When does a star of 2 + 5 + 2 relativistic bosons with masses 1, 3 and 6 collapse?

In the 3D continuum, H = Σ √(pᵢ² + mᵢ²) − GΣ mᵢmⱼ/rᵢⱼ, with ħ = c = 1. The bosons are 2 of mass 1 (A), 5 of mass 3 (B) and 2 of mass 6 (C). Bound G*, the coupling beyond which H has no lower bound.

Final and intermediate bounds are rounded outwards (lower ones down, upper ones up), with each t rounded up. Gaps come from the printed bounds.

1. Sharing out the pairs. By Kato's inequality, √(p² + m²) ≥ |p| ≥ 2/(πr) about any point. Split each pair's attraction between its two ends, and call a particle's total its load. Then H ≥ 0 if G times every load is at most 2/π. In units of G, the strengths total 1 for AA, 90 for BB, 36 for CC, 30 for AB, 24 for AC and 180 for BC.
Split evenly, each A carries (1 + 0.5·30 + 0.5·24)/2 = 14, B carries (90 + 0.5·30 + 0.5·180)/5 = 39 and C carries (36 + 0.5·24 + 0.5·180)/2 = 69. So G* ≥ 2/(π·69) ≥ 0.00922.
If A takes all of AB, A takes all of AC and B takes 0.71 of BC, each A carries (1 + 30 + 24)/2 = 27.5, B carries (90 + 0.71·180)/5 = 43.56 and C carries (36 + 0.29·180)/2 = 44.1. So G* ≥ 2/(π·44.1) ≥ 0.01443.

2. A collapsing state. √(p² + m²) ≤ |p| + m, and e^(−ar) has ⟨|p|⟩ = 8a/(3π). Clouds from e^(−ar) and e^(−br) have ⟨1/r₁₂⟩ = ab(a² + 3ab + b²)/(a + b)³, which is 5a/8 at a = b. Put A in a state so wide that only its rest mass counts, B in e^(−2λr) and C in e^(−3λr). The kinetic energy is at most the rest mass plus 128λ/(3π). The attraction is Gλ times 90·5·2/8 + 36·5·3/8 + 180·2·3·(2² + 3·2·3 + 3²)/5³ = 447.84. If that wins, ⟨H⟩ → −∞ as λ grows, so G* ≤ 128/(3π·447.84) ≤ 0.03033.

Result: 0.01443 ≤ G* ≤ 0.03033. Relative to the upper bound, 0.03033, the gaps are 69.6% (even split) and 52.4% (tuned split).

Below collapse, use √(p² + m²) ≥ t|p| + m√(1 − t²) with t ≥ πG·load/2, so that t|p| cancels each load. From above, ⟨√(p² + m²)⟩ ≤ √(⟨p²⟩ + m²). At G = 0.01, t = 0.432, 0.685, 0.693 puts the lowest energy above 2·√(1 − 0.432²) + 15·√(1 − 0.685²) + 12·√(1 − 0.693²) ≥ 21.38. Step 2's state at λ = 0.48 puts it below 2 + 5·√(0.96² + 3²) + 2·√(1.44² + 6²) − 0.01·0.48·447.84 ≤ 27.95, against the rest mass 29.

Second case. The bosons are 2 of mass 1 (A), 5 of mass 6 (B) and 2 of mass 10 (C).

1. Sharing out the pairs. In units of G, the strengths total 1 for AA, 360 for BB, 100 for CC, 60 for AB, 40 for AC and 600 for BC.
Split evenly, each A carries (1 + 0.5·60 + 0.5·40)/2 = 25.5, B carries (360 + 0.5·60 + 0.5·600)/5 = 138 and C carries (100 + 0.5·40 + 0.5·600)/2 = 210. So G* ≥ 2/(π·210) ≥ 0.003031.
If A takes all of AB, A takes all of AC and B takes 0.66 of BC, each A carries (1 + 60 + 40)/2 = 50.5, B carries (360 + 0.66·600)/5 = 151.2 and C carries (100 + 0.34·600)/2 = 152. So G* ≥ 2/(π·152) ≥ 0.004188.

2. A collapsing state. Put A in a state so wide that only its rest mass counts, B in e^(−3λr) and C in e^(−4λr). The kinetic energy is at most the rest mass plus 184λ/(3π). The attraction is Gλ times 360·5·3/8 + 100·5·4/8 + 600·3·4·(3² + 3·3·4 + 4²)/7³ ≥ 2205.4. If that wins, ⟨H⟩ → −∞ as λ grows, so G* ≤ 184/(3π·2205.4) ≤ 0.008853.

Result: 0.004188 ≤ G* ≤ 0.008853. Relative to the upper bound, 0.008853, the gaps are 65.8% (even split) and 52.7% (tuned split).

At G = 0.003, t = 0.238, 0.713, 0.717 puts the lowest energy above 2·√(1 − 0.238²) + 30·√(1 − 0.713²) + 20·√(1 − 0.717²) ≥ 36.91. Step 2's state at λ = 0.65 puts it below 2 + 5·√(1.95² + 6²) + 2·√(2.6² + 10²) − 0.003·0.65·2205.4 ≤ 49.91, against the rest mass 52.

Third case. The bosons are 2 of mass 3 (A), 5 of mass 4 (B) and 2 of mass 10 (C).

1. Sharing out the pairs. In units of G, the strengths total 9 for AA, 160 for BB, 100 for CC, 120 for AB, 120 for AC and 400 for BC.
Split evenly, each A carries (9 + 0.5·120 + 0.5·120)/2 = 64.5, B carries (160 + 0.5·120 + 0.5·400)/5 = 84 and C carries (100 + 0.5·120 + 0.5·400)/2 = 180. So G* ≥ 2/(π·180) ≥ 0.003536.
If A takes 0.61 of AB, A takes all of AC and B takes 0.74 of BC, each A carries (9 + 0.61·120 + 120)/2 = 101.1, B carries (160 + 0.39·120 + 0.74·400)/5 ≤ 100.6 and C carries (100 + 0.26·400)/2 = 102. So G* ≥ 2/(π·102) ≥ 0.006241.

2. A collapsing state. Put A in e^(−2λr), B in e^(−3λr) and C in e^(−5λr). The kinetic energy is at most the rest mass plus 232λ/(3π). The attraction is Gλ times 9·5·2/8 + 160·5·3/8 + 100·5·5/8 + 120·2·3·(2² + 3·2·3 + 3²)/5³ + 120·2·5·(2² + 3·2·5 + 5²)/7³ + 400·3·5·(3² + 3·3·5 + 5²)/8³ ≥ 1934.5. If that wins, ⟨H⟩ → −∞ as λ grows, so G* ≤ 232/(3π·1934.5) ≤ 0.012725.

Result: 0.006241 ≤ G* ≤ 0.012725. Relative to the upper bound, 0.012725, the gaps are 72.2% (even split) and 51.0% (tuned split).

At G = 0.004, t = 0.636, 0.633, 0.641 puts the lowest energy above 6·√(1 − 0.636²) + 20·√(1 − 0.633²) + 20·√(1 − 0.641²) ≥ 35.46. Step 2's state at λ = 0.43 puts it below 2·√(0.86² + 3²) + 5·√(1.29² + 4²) + 2·√(2.15² + 10²) − 0.004·0.43·1934.5 ≤ 44.39, against the rest mass 46.